The equation of state of the attractive Hubbard model on the square lattice of plaquettes

Spin-½ electrons move on an infinite two-dimensional lattice with sites A, B, C and D in each cell. Each cell's bonds, with the far end's cell offset in brackets, are of two types:
  α (in plaquettes): A–B, A–C, B–D, C–D, with t = 1
  β (between plaquettes): B–A(1,0), D–C(1,0), C–A(0,1), D–B(0,1), with t = 0.7
Each site has four bonds.

  H = −Σ_bonds t T_ij + Σ_sites U d_i,

with T_ij = Σ_σ (c†_iσ c_jσ + h.c.), n_i = n_i↑ + n_i↓ and d_i = n_i↑ n_i↓. Here U = −4. Let e(n) be the ground-state energy per site at n electrons per site. What do bounds on it prove about the chemical potential, the charge gap at n = 3/4 and phase separation?

Bounds are rounded outwards (lower ones down, upper ones up), and the lines' intercepts down; a tiny safety margin can shift even round values. Percentages come from the printed numbers.

Lower bounds come from Anderson's argument. In a symmetry-averaged state equivalent terms have equal means, so one cell of H − μ Σ n_i has the same mean as any cluster operator h with the same total coefficient for each type of term. That mean is at least the lowest level of h over all particle numbers. All sites are equivalent. The coefficients are optimized on the sites B00 D00 A10 C10, and then on B01 D01 C10 A11 B11 C11 D11 A12, there with T_ij and S_i·S_j allowed on further pairs (S_i the spin at i), in 9 s a point. Sites are named by position, so B10 is site B of cell (1,0). Upper bounds are from mean-field states or strips in matrix-product states of bond dimension up to 64. The gap between the two is given relative to the energy that the upper bound gains over uncorrelated sites, filled at random so as to minimize just the on-site terms.

At n = 3/4, with sites numbered from 1 as listed, the coefficients on four sites, at μ = −2.42, round to
  h = −4(T_12 + T_34)/2 − 2.8(T_13 + T_24)/2 − 16(d_1 + d_2 + d_3 + d_4)/4 + 9.68(n_1 + n_2 + n_3 + n_4)/4.
With 0, 1, 2, … electrons the lowest levels are about 0.00, −0.98, −3.417, −2.57, −3.416, −1.73, −1.74, 1.54, 3.36. The proved minimum gives e ≥ [−3.4174 − 2.42 × 3]/4 ≥ −2.670.

The table's other lower bounds, including all those on 8 sites, come from separate certificates that are not shown. Unless stated otherwise, what follows uses the better lower bound in each row. Each certificate holds at every density, as a line of slope μ below e(n).
n | lower bound, 4 sites | lower bound, 8 sites | upper bound | uncorrelated sites | gap | the better bound's line
1/4 | −1.033 | −0.961 | −0.808 | −0.500 | 50% | −0.001 − 3.84n
1/2 | −2.065 | −1.684 | −1.514 | −1.000 | 33% | −0.309 − 2.751n
3/4 | −2.670 | −2.336 | −2.092 | −1.500 | 41% | −0.473 − 2.484n
1 | −3.275 | −2.907 | −2.622 | −2.000 | 46% | −0.905 − 2.002n
5/4 | −3.670 | −3.336 | −3.092 | −2.500 | 41% | −1.441 − 1.516n
Exactly, e(0) = 0 and e(2) = −4.

Since e is convex, its slopes on either side of n lie between those of any chords to a lower and a higher density. The best chords give:
  n = 1/4: μ ≥ (−0.961 − 0)/0.25 ≥ −3.85 and μ ≤ (−2.092 + 0.961)/0.5 ≤ −2.26
  n = 1/2: μ ≥ (−1.684 − 0)/0.5 ≥ −3.37 and μ ≤ (−3.092 + 1.684)/0.75 ≤ −1.87
  n = 3/4: μ ≥ (−2.336 + 0.808)/0.5 ≥ −3.06 and μ ≤ (−3.092 + 2.336)/0.5 ≤ −1.51
  n = 1: μ ≥ (−2.907 + 1.514)/0.5 ≥ −2.79 and μ ≤ (−4 + 2.907) ≤ −1.09
  n = 5/4: μ ≥ (−3.336 + 1.514)/0.75 ≥ −2.43 and μ ≤ (−4 + 3.336)/0.75 ≤ −0.88
The charge gap at n = 3/4, the jump of the slope, is at most −1.51 + 3.06 = 1.55. Chords cannot show that it is positive.

If two densities coexist, e is linear between them. That rules out these pairs, and any that enclose them:
  0 and 3/4: mixed with weights 2/3 and 1/3, they have energy at least −0.779, but e(1/4) ≤ −0.808;
  3/4 and 2: mixed with weights 3/5 and 2/5, they have energy at least −3.002, but e(5/4) ≤ −3.092.

At a given μ the density minimizes e − μn. A line a + sn and a trial value Φ of e − μn then require a + (s − μ)n ≤ Φ.
  At μ = −3.4 the state with n = 0 reaches 0.000, so n ≤ (0.000 + 0.309)/(−2.751 + 3.4) ≤ 0.48.
  At μ = −2.9 the state with n = 1/4 reaches −0.083, so n ≥ (−0.083 + 0.001)/(−3.84 + 2.9) ≥ 0.08 and n ≤ (−0.083 + 0.905)/(−2.002 + 2.9) ≤ 0.92.
  At μ = −2.4 the state with n = 1/2 reaches −0.314, so n ≥ (−0.314 + 0.001)/(−3.84 + 2.4) ≥ 0.21 and n ≤ (−0.314 + 1.441)/(−1.516 + 2.4) ≤ 1.28.
  At μ = −2 the state with n = 1 reaches −0.622, so n ≥ (−0.622 + 0.309)/(−2.751 + 2) ≥ 0.41 and n ≤ (−0.622 + 1.441)/(−1.516 + 2) ≤ 1.70.